Conditions for an energy difference from 2-RDM bounds: 7 electrons in 6 orbitals of the nitrate radical with its N–O4 bond stretched to 2.40 Å

The nitrate radical (NO₃, SMILES O=[N+]([O-])[O], with its heavy atoms numbered from the left), with its N–O4 bond stretched from 1.22 to 2.40 Å. It lies in the yz plane. Bond lengths in Å: O1–N, N–O3 1.22. We keep 7 electrons in 6 localized ROHF/cc-pVDZ orbitals of the doublet, and freeze the other 24. Filled in the mean field: 1 = σ(N–O4), 2 = px(O4), 3 = πx(O1–N). Half filled: 4 = py(O4). Empty: 5 = πx*(O1–N–O3), 6 = p(O1) − sp(N) + p(O3) − pz(O4).

H = Σ h_pq E_pq + ½ Σ (pq|rs)(E_pq E_rs − δ_qr E_ps), where E_pq = a_p†a_q + b_p†b_q, and a and b annihilate up and down electrons. Our bounds are for this finite model, defined by these rounded integrals, with h_pq = h_qp, (pq|rs) = (qp|rs) = (rs|pq) and all others zero. All energies are in millihartree.
h11 = −3210, h22 = −3178, h33 = −2495, h44 = −3207, h55 = −2203, h66 = −2864, h14 = −2, h16 = −152, h23 = −1, h25 = −19, h35 = 106, h46 = 2
(11|11) = 598, (11|22) = 363, (11|33) = 354, (11|44) = 366, (11|55) = 455, (11|66) = 466, (22|22) = 806, (22|33) = 174, (22|44) = 737, (22|55) = 192, (22|66) = 455, (33|33) = 638, (33|44) = 175, (33|55) = 487, (33|66) = 327, (44|44) = 832, (44|55) = 192, (44|66) = 461, (55|55) = 559, (55|66) = 376, (66|66) = 461
(12|12) = 10, (13|13) = 16, (14|14) = 10, (15|15) = 45, (16|16) = 153, (24|24) = 41, (25|25) = 1, (26|26) = 20, (35|35) = 133, (36|36) = 7, (46|46) = 20, (56|56) = 15
(11|16) = −129, (11|23) = 2, (11|25) = −2, (11|35) = −92, (22|16) = 148, (22|23) = −2, (22|25) = 16, (22|35) = −18, (33|14) = 1, (33|16) = −75, (33|23) = −2, (33|25) = −6, (33|35) = 105, (33|46) = −1, (44|16) = 152, (44|23) = −2, (44|25) = 14, (44|35) = −17, (55|16) = −126, (55|23) = 1, (55|25) = −6, (55|35) = −51, (66|16) = −9, (66|25) = 3, (66|35) = −37
(12|13) = 1, (12|15) = −2, (12|26) = 13, (12|36) = −1, (12|56) = 1, (13|15) = −26, (13|36) = −4, (13|56) = 11, (14|46) = 14, (15|36) = 9, (15|56) = −20, (16|23) = −2, (16|25) = 6, (16|35) = 44, (23|35) = −2, (24|45) = 1, (35|46) = −1, (36|56) = −4

Let Δ be the energy of the lowest singlet with 6 electrons less that of the lowest doublet with 7, which is an ionization energy within these orbitals. The difference of two lower bounds only estimates Δ. A rigorous window takes each lower bound against the other state's upper bound, so its width is the sum of the two gaps. Which conditions narrow it? The variational 2-RDM (two-electron reduced density matrix) lower bound, or bootstrap, is a semidefinite program. Its unknowns are the one- and two-body moments (expectation values), and it minimizes ⟨H⟩ under conditions that the true state meets. The moments that it finds, the minimizer, need not be those of any state. They can be taken real, and averaged over spin rotations and the changes of orbitals' signs that leave H unchanged. For an open shell, averaging over rotations makes the program smaller but the bound weaker. We start with the sum rules ⟨N⟩ = 7, ⟨E_pq N⟩ = 7⟨E_pq⟩ and ⟨S²⟩ = ¾ for the doublet, or ⟨N⟩ = 6, ⟨E_pq N⟩ = 6⟨E_pq⟩ and ⟨S²⟩ = 0 for the singlet, and with ⟨O†O⟩ ≥ 0 for every O that removes two electrons (the P condition), adds two (Q) or moves one (G). At each step we try further conditions, going on to larger ones, up to a limit, if none gains much. We shortlist them by their results, and from that list keep for both states the cheapest that narrows the window at least two thirds as much as the best. Where a cost differs between the states we give the larger.

For orbital 1, say, α1 = a1†a1, β1 = b1†b1, α1′ = 1 − α1, n1 = E11, m1 = 2 − n1, q1 = n1 − 1, S1 is its spin, and z1, s1 and d1 project on zero, single and double occupation. Numbers are computed in floating point unless they are called proved. Proved bounds are rounded outwards. Unproved energies and gains can be off by 1 in their last digit, as we round them so that they add up. Working uses the printed numbers, an expectation value given without working uses the unrounded moments, and a 0 may be a small number rounded.

The upper bounds come from trial states. Their main configurations are given as the number of electrons in each orbital, with their weights rounded down.
With 7 electrons, the lowest doublet eigenvector is at −12967.726, with 222100 93.1%, 022102 2.3%, 220120 2.1%, 122101 0.68%, 121111 0.63%, 221110 0.60%.
With 6 electrons, the lowest singlet eigenvector is at −12407.582, with 211101 91.0%, 111102 5.4%, 210111 3.1%, 011121 0.11%, 012111 0.07%, 111120 0.05%.
They put Δ at 560.144.

Step 1. P, Q and G leave gaps of 20.795 and 23.591. So the difference of the two lower bounds has an error of −2.796, and the window on Δ has width 44.386.

We look at the doublet. We show a few of the moments, rounded, in units of 10⁻³. We mostly pick ones that differ a lot from the trial state's, or that a test below depends on.
moment | meaning | trial state | minimizer
m2 | holes in px(O4) | 2 | 378
n6 | electrons in orbital 6 | 66 | 395
m2m3 | holes in px(O4) times holes in πx(O1–N) | 0 | 83
m2n6 | holes in px(O4) times electrons in orbital 6 | 5 | 365
m2q4 | holes in px(O4) times excess electrons in py(O4) | 0 | 148
E61 | an electron from σ(N–O4) to orbital 6 | 74 | 175
E53² | a pair from πx(O1–N) to πx*(O1–N–O3) | −297 | −332
Against the trial state, the minimizer changes the terms of H that move no electrons by +23.73. Among the others, it saves most on moving an electron from σ(N–O4) to orbital 6 (−33.96).

To find the numbered tests, we scan thousands of simple inequalities at the minimizer, and pick a few that it breaks, favouring short ones with a large estimated gain.

(1) An odd number of electrons in πx(O1–N) and πx*(O1–N–O3) leaves a net spin. With Y = 2 m2 − m3 − 2 q4 + n5 − 1 and T = S3 + S5, Y + 2Tz is odd, so its square is at least 1, and averaging over rotations gives 3Y² + 4T² ≥ 3.
⟨Y²⟩ = ⟨5 + 3 m3 + 4 q4 − n5 + 8 z2 + 2 z3 − 4 s4 + 2 d5 − 4 m2m3 − 8 m2q4 + 4 m2n5 + 4 m3q4 − 2 m3n5 − 4 q4n5⟩ = 5000 + 3(80) + 4(67) − 104 + 8(6) + 2(31) − 4(932) + 2(38) − 4(83) − 8(148) + 4(20) + 4(44) − 2(144) − 4(10) = 274
⟨T²⟩ = ⟨¾ s3 + ¾ s5 + 2 S3·S5⟩ = ¾(19) + ¾(29) + 2(−10) = 16
⟨3Y² + 4T² − 3⟩ = 3(274) + 4(16) − 3000 = −2114, which is impossible. The trial state gives 45.

We look at the singlet.
moment | meaning | trial state | minimizer
s4 | py(O4) singly occupied | 1000 | 256
s6 | orbital 6 singly occupied | 944 | 120
q2q4 | excess electrons in px(O4) times excess electrons in py(O4) | 0 | −607
q3q4 | excess electrons in πx(O1–N) times excess electrons in py(O4) | 0 | 345
E61² | a pair from σ(N–O4) to orbital 6 | 0 | −304
Against the trial state, the minimizer changes the terms of H that move no electrons by +89.83. Among the others, it saves most on moving a pair from σ(N–O4) to orbital 6 (−46.47), then a pair from πx(O1–N) to πx*(O1–N–O3) (−26.90), then a pair from px(O4) to py(O4) (−20.09).

Erdahl's T2 condition is ⟨O†O + OO†⟩ ≥ 0 for any sum O of products of a creator followed by two annihilators. The three-body terms cancel.
(2) This tests the spins and occupations of px(O4), πx(O1–N) and py(O4) with the T2 operators u = a3†a2a4, v = b3†a2b4 and w = b3†b2a4, writing (u,v) for ⟨u†v + vu†⟩.
(u,u) = ⟨α2α3′α4 + α2′α3α4′⟩ = ⟨¼ − ¼ q2q3 + ¼ q2q4 − ¼ q3q4 − ⅓ S2·S3 + ⅓ S2·S4 − ⅓ S3·S4⟩ = 250 − ¼(−192) + ¼(−607) − ¼(345) − ⅓(−293) + ⅓(23) − ⅓(−134) = 210
(v,v) = ⟨α2β3′β4 + α2′β3β4′⟩ = ⟨¼ − ¼ q2q3 + ¼ q2q4 − ¼ q3q4 + ⅓ S2·S3 − ⅓ S2·S4 − ⅓ S3·S4⟩ = 250 − ¼(−192) + ¼(−607) − ¼(345) + ⅓(−293) − ⅓(23) − ⅓(−134) ≈ −0.7, which is already impossible
(w,w) = ⟨β2β3′α4 + β2′β3α4′⟩ = ⟨¼ − ¼ q2q3 + ¼ q2q4 − ¼ q3q4 − ⅓ S2·S3 − ⅓ S2·S4 + ⅓ S3·S4⟩ = 250 − ¼(−192) + ¼(−607) − ¼(345) − ⅓(−293) − ⅓(23) + ⅓(−134) ≈ 105
(u,v) = ⟨a3†b4†b3a4⟩ = ⟨−⅔ S3·S4⟩ = −⅔(−134) ≈ 89
(u,w) = ⟨a2†b3†b2a3⟩ = ⟨−⅔ S2·S3⟩ = −⅔(−293) ≈ 195
(v,w) = ⟨−a2†b4†b2a4⟩ = ⟨⅔ S2·S4⟩ = ⅔(23) ≈ 15.3
For O = u − v − w, (O,O) = 210 + (−0.7) + 105 − 2(89) − 2(195) + 2(15.3) ≈ −223, which is impossible. The trial state gives 33.

(3) X = q2 + q4, the electrons in px(O4) and py(O4) less 2, takes integer values, so X² ≥ X.
⟨X⟩ = ⟨q2 + q4⟩ = 1 + 242 = 243
⟨X²⟩ = ⟨2 − s2 − s4 + 2 q2q4⟩ = 2000 − 437 − 256 + 2(−607) = 93
⟨½X(X − 1)⟩ = ½(93) − ½(243) = −75, which is impossible. The trial state gives 0.3.

T1 is like T2, but for products of three annihilators. Braces limit O to some orbitals. Three sets in braces give the orbitals for each of O's three factors. Doublet or quartet limits O to that spin. We can ask that a few orbitals have a positive reduced density matrix, with only the electron numbers and spins that the other orbitals can complete. Its higher moments are new unknowns, shared with any other condition on those orbitals.
A condition's cost is its number of Lagrange multipliers: one for an equation or inequality, and r(r + 1)/2 for each spin block with r rows, which makes 2034 for P, Q and G. Its gain is the rise in the bound when we add it and solve again.
To search for good orbitals for a type of condition, we estimate the gains of many choices for one state, solve with up to three of the most promising, and list the best for that state. Other candidates may just take the orbitals of a numbered test. In all we solve with 13 conditions, and list 7.
condition | cost | doublet's gain | singlet's gain | error | width
(1) alone | 1 | 7.318 | 1.889 | −8.225 | 35.179
T2 on {3}†{2}{4} | 4 | 0.000 | 3.870 | +1.074 | 40.516
density matrix of {2,4} | 15 | 7.301 | 2.433 | −7.664 | 34.652
T1 on {3,5,6} | 37 | 1.963 | 7.375 | +2.616 | 35.048
T2 on {1,6} | 39 | 0.000 | 0.106 | −2.690 | 44.280
quartet T2 on {2,3,4,5}†{3,5}{4,5} | 78 | 2.714 | 0.000 | −5.510 | 41.672
T1 on {3,5}{1,3,6}{3,5,6} | 146 | 6.452 | 12.113 | +2.865 | 25.821
We keep T1 on {3,5}{1,3,6}{3,5,6}, and the gaps become 14.343 and 11.478.

Step 2. The doublet has the larger gap.
moment | meaning | trial state | minimizer
m2 | holes in px(O4) | 2 | 302
n6 | electrons in orbital 6 | 66 | 361
m2q4 | holes in px(O4) times excess electrons in py(O4) | 0 | 106
S1·S4 | spin correlation of σ(N–O4) and py(O4) | −6 | −49
E61 | an electron from σ(N–O4) to orbital 6 | 74 | 147

The negative eigenvalues of the whole T1 matrix, over spin orbitals, add up to −306 in those units, with most weight on products of the orbitals 356 (13%), 166 (12%), 156 (12%) and 135 (12%). Those of T2 add up to −1270, led by 2†35 (11%), 1†16 (6%), 1†14 (6%) and 5†25 (6%).

(4) An odd number of electrons in πx(O1–N) and πx*(O1–N–O3) leaves a net spin. With Y = 2 m2 + m3 − 2 q4 − n5 − 1 and T = S3 + S5, Y + 2Tz is odd, so 3Y² + 4T² ≥ 3.
⟨Y²⟩ = ⟨5 − m3 + 4 q4 + 3 n5 + 8 z2 + 2 z3 − 4 s4 + 2 d5 + 4 m2m3 − 8 m2q4 − 4 m2n5 − 4 m3q4 − 2 m3n5 + 4 q4n5⟩ = 5000 − 86 + 4(46) + 3(89) + 8(6) + 2(25) − 4(953) + 2(30) + 4(99) − 8(106) − 4(59) − 4(48) − 2(130) + 4(25) = 671
⟨T²⟩ = ⟨¾ s3 + ¾ s5 + 2 S3·S5⟩ = ¾(35) + ¾(28) + 2(−7) ≈ 33
⟨3Y² + 4T² − 3⟩ = 3(671) + 4(33) − 3000 = −855, which is impossible. The trial state gives 60.

(5) The spin of py(O4) can couple to σ(N–O4) only while that holds one electron, and S1·S4 is −¾ in a singlet and ¼ in a triplet. So S1·S4 ≥ −¾ s1.
⟨¾ s1 + S1·S4⟩ = ¾(44) + (−49) = −16, which is impossible. The trial state gives 4.9. Mixing in 16/20.9 ≈ 77% of the trial state would repair it, so alone it can close at most that much of the gap.

T2′ extends T2 by letting each of its two squares add its own single annihilators, on any of the same orbitals, to O.
We solve with 27 conditions, and list 11. From a long list like this one we also drop some at random, but never the best of all for that state.
condition | cost | doublet's gain | singlet's gain | error | width
(4) alone | 1 | 1.955 | 0.000 | +0.910 | 23.866
(5) alone | 1 | 0.176 | 0.000 | +2.689 | 25.645
(5) for every choice of orbitals | 30 | 0.233 | 0.000 | +2.632 | 25.588
T2 on {1,4} | 39 | 0.176 | 0.000 | +2.689 | 25.645
T2′ on {1,4} | 81 | 0.176 | 0.000 | +2.689 | 25.645
T2 on {3,5}†{2,4}{4,5} | 126 | 0.132 | 1.344 | +4.077 | 24.345
T1 on {1,3}{5,6}{1,3,5,6} | 146 | 1.405 | 0.250 | +1.710 | 24.166
T1 on {1,3,5,6} | 220 | 1.723 | 0.774 | +1.916 | 23.324
quartet T2 on {1,2,3,4}†{1,4,5}{3,4,5} | 300 | 1.031 | 0.000 | +1.834 | 24.790
quartet T2 on {1,2,3,5}†{1,3,4,5}{2,3,4,5} | 820 | 1.266 | 2.006 | +3.605 | 22.549
T1 on {1,2,3,5,6} | 875 | 3.393 | 2.270 | +1.742 | 20.158
We keep T1 on {1,2,3,5,6}, and the gaps become 10.950 and 9.208.

Step 3. The doublet has the larger gap. The unit is now 10⁻⁴.
moment | meaning | trial state | minimizer
m2 | holes in px(O4) | 24 | 2989
n6 | electrons in orbital 6 | 663 | 3509
S4·S5 | spin correlation of py(O4) and πx*(O1–N–O3) | −10 | −419
E61 | an electron from σ(N–O4) to orbital 6 | 736 | 1364
E64² | a pair from py(O4) to orbital 6 | 0 | −637

(6) An orbital that is empty or doubly occupied acts as a spin ½ (Anderson's pseudospin), which adding a pair flips. W = ¼[(n4 − 1)(n6 − 1) − (E46² + E64²)] is a product of the pseudospins of py(O4) and orbital 6. It is ¼ or −¾ if neither is singly occupied, and otherwise 0. So W ≤ ¼(1 − s4).
⟨¼(1 − s4) − W⟩ = ⟨¼ + ¼ q4 − ¼ s4 − ¼ q4n6 + ½ E64²⟩ = 2500 + ¼(523) − ¼(9445) − ¼(854) + ½(−637) = −262.5, which is impossible. The trial state gives 0.

(7) The spin of πx*(O1–N–O3) can't pair fully with px(O4) and py(O4) at once. They have spin j ≤ 1, and its product with a spin ½ is at least −(j + 1)/2. So S5·(S2 + S4) ≥ −s5.
⟨s5 + S2·S5 + S4·S5⟩ = 353 + (−274) + (−419) = −340, which is impossible. The trial state gives 122. So alone it can close at most 340/462 ≈ 74% of the gap.

We solve with 17 conditions, and list 9.
condition | cost | doublet's gain | singlet's gain | error | width
(7) alone | 1 | 0.208 | 0.000 | +1.534 | 19.950
(6) alone | 1 | 0.139 | 0.000 | +1.603 | 20.019
density matrix of {4,6} | 15 | 0.608 | 0.031 | +1.165 | 19.519
density matrix of {2,4,5} | 105 | 3.577 | 0.056 | −1.779 | 16.525
doublet T1 on {1,2,4,6} | 210 | 0.421 | 0.668 | +1.989 | 19.069
T2 on {1,4,6} | 423 | 0.338 | 0.797 | +2.201 | 19.023
doublet T1 on {1,2}{1,4,5,6}{2,4,5,6} | 528 | 0.516 | 0.172 | +1.398 | 19.470
T2 on {2,3,5}†{4,5}{2,3,4} | 681 | 0.502 | 1.376 | +2.616 | 18.280
T1 on {1,3,4,5,6} | 875 | 0.604 | 0.032 | +1.170 | 19.522
We keep the density matrix of {2,4,5}, and the gaps become 7.373 and 9.152.

Step 4. The singlet has the larger gap.
moment | meaning | trial state | minimizer
s2 | px(O4) singly occupied | 9997 | 6742
s4 | py(O4) singly occupied | 9999 | 6449
q4q6 | excess electrons in py(O4) times excess electrons in orbital 6 | −1 | −2984
S1·S6 | spin correlation of σ(N–O4) and orbital 6 | 0 | −333
E61 | an electron from σ(N–O4) to orbital 6 | 2250 | 2511

(8) X = m1 − q4 − q6, or 4 less the electrons in σ(N–O4), py(O4) and orbital 6, takes integer values, so X² ≥ X.
⟨X⟩ = ⟨m1 − q4 − q6⟩ = 1108 − 483 − (−2236) = 2861
⟨X²⟩ = ⟨2 + m1 + 2 z1 − s4 − s6 − 2 m1q4 − 2 m1q6 + 2 q4q6⟩ = 20000 + 1108 + 2(205) − 6449 − 6335 − 2(69) − 2(575) + 2(−2984) = 1478
⟨½X(X − 1)⟩ = ½(1478) − ½(2861) = −691.5, which is impossible. The trial state gives 28.1.

(9) This tests the amplitude for moving an electron from σ(N–O4) to orbital 6 with the T2 operators u = b1†a1a6 and v = b6†a1a6.
(u,u) = ⟨α1β1′α6 + α1′β1α6′⟩ = ⟨½ m1 − z1 + ⅔ S1·S6⟩ = ½(1108) − 205 + ⅔(−333) = 127
(v,v) = ⟨α1α6β6′ + α1′α6′β6⟩ = ⟨½ s6 + ⅔ S1·S6⟩ = ½(6335) + ⅔(−333) = 2945.5
(u,v) = ⟨b6†b1α1′ − b6†b1α6⟩ = ⟨−½ E61n6 + ½ E61m1⟩ = −½(1210) + ½(−336) = −773
For O = 4u + v, (O,O) = 16(127) + 2945.5 + 8(−773) = −1206.5, which is impossible. The trial state gives 298. So alone it can close at most 1206.5/1504.5 ≈ 80% of the gap.

We solve with 19 conditions, and list 11.
condition | cost | doublet's gain | singlet's gain | error | width
(9) alone | 1 | 0.000 | 0.624 | −1.155 | 15.901
(8) alone | 1 | 0.000 | 0.135 | −1.644 | 16.390
T2 on {1,6}†{1}{6} | 13 | 0.009 | 0.625 | −1.163 | 15.891
(8) for every choice of orbitals | 20 | 0.000 | 0.135 | −1.644 | 16.390
doublet T1 on {2,4}{2,4}{4,6} | 21 | 0.000 | 0.460 | −1.319 | 16.065
T2 on {2,3,5,6}†{2,4}{2,4} | 146 | 0.000 | 1.582 | −0.197 | 14.943
quartet T2 on {2,3,4}†{2,4,6}{3,4,6} | 171 | 0.108 | 0.643 | −1.244 | 15.774
T2 on {1,4,6} | 423 | 0.926 | 0.934 | −1.771 | 14.665
quartet T2 on {1,3,4,6}†{1,4,5,6}{3,4,5,6} | 820 | 1.922 | 0.901 | −2.800 | 13.702
quartet T2 on {1,2,3,4,5}†{1,3,4,6}{2,3,4,6} | 1275 | 0.876 | 2.604 | −0.051 | 13.045
density matrices of {1,3,5,6} and {2,3,4,5} | 1720 | 3.595 | 8.653 | +3.279 | 4.277
We keep the density matrices of {1,3,5,6} and {2,3,4,5}, and the gaps become 3.778 and 0.499. The window is narrower, but the two errors cancel less well than before.

For comparison, P, Q and G would leave 10.018 and 8.133 with all of T1 at a cost of 2695, or 5.073 and 5.071 with all of T2′ at a cost of 30201.

For the member of the multiplet with Sz = S, which S₊ annihilates, instead of the average over rotations, P, Q and G alone would cost 5772 and leave an energy gap of 12.411 for the doublet.

For the conditions that we kept, the Lagrange multipliers write H as a constant plus terms with nonnegative expectation values (a sum-of-squares certificate, too long to print). Rounding them and the trial states, checking in exact arithmetic and rounding the result outwards proves −12971.505 ≤ E(doublet) ≤ −12967.726 and −12408.082 ≤ E(singlet) ≤ −12407.582.
So 559.644 ≤ Δ ≤ 563.923.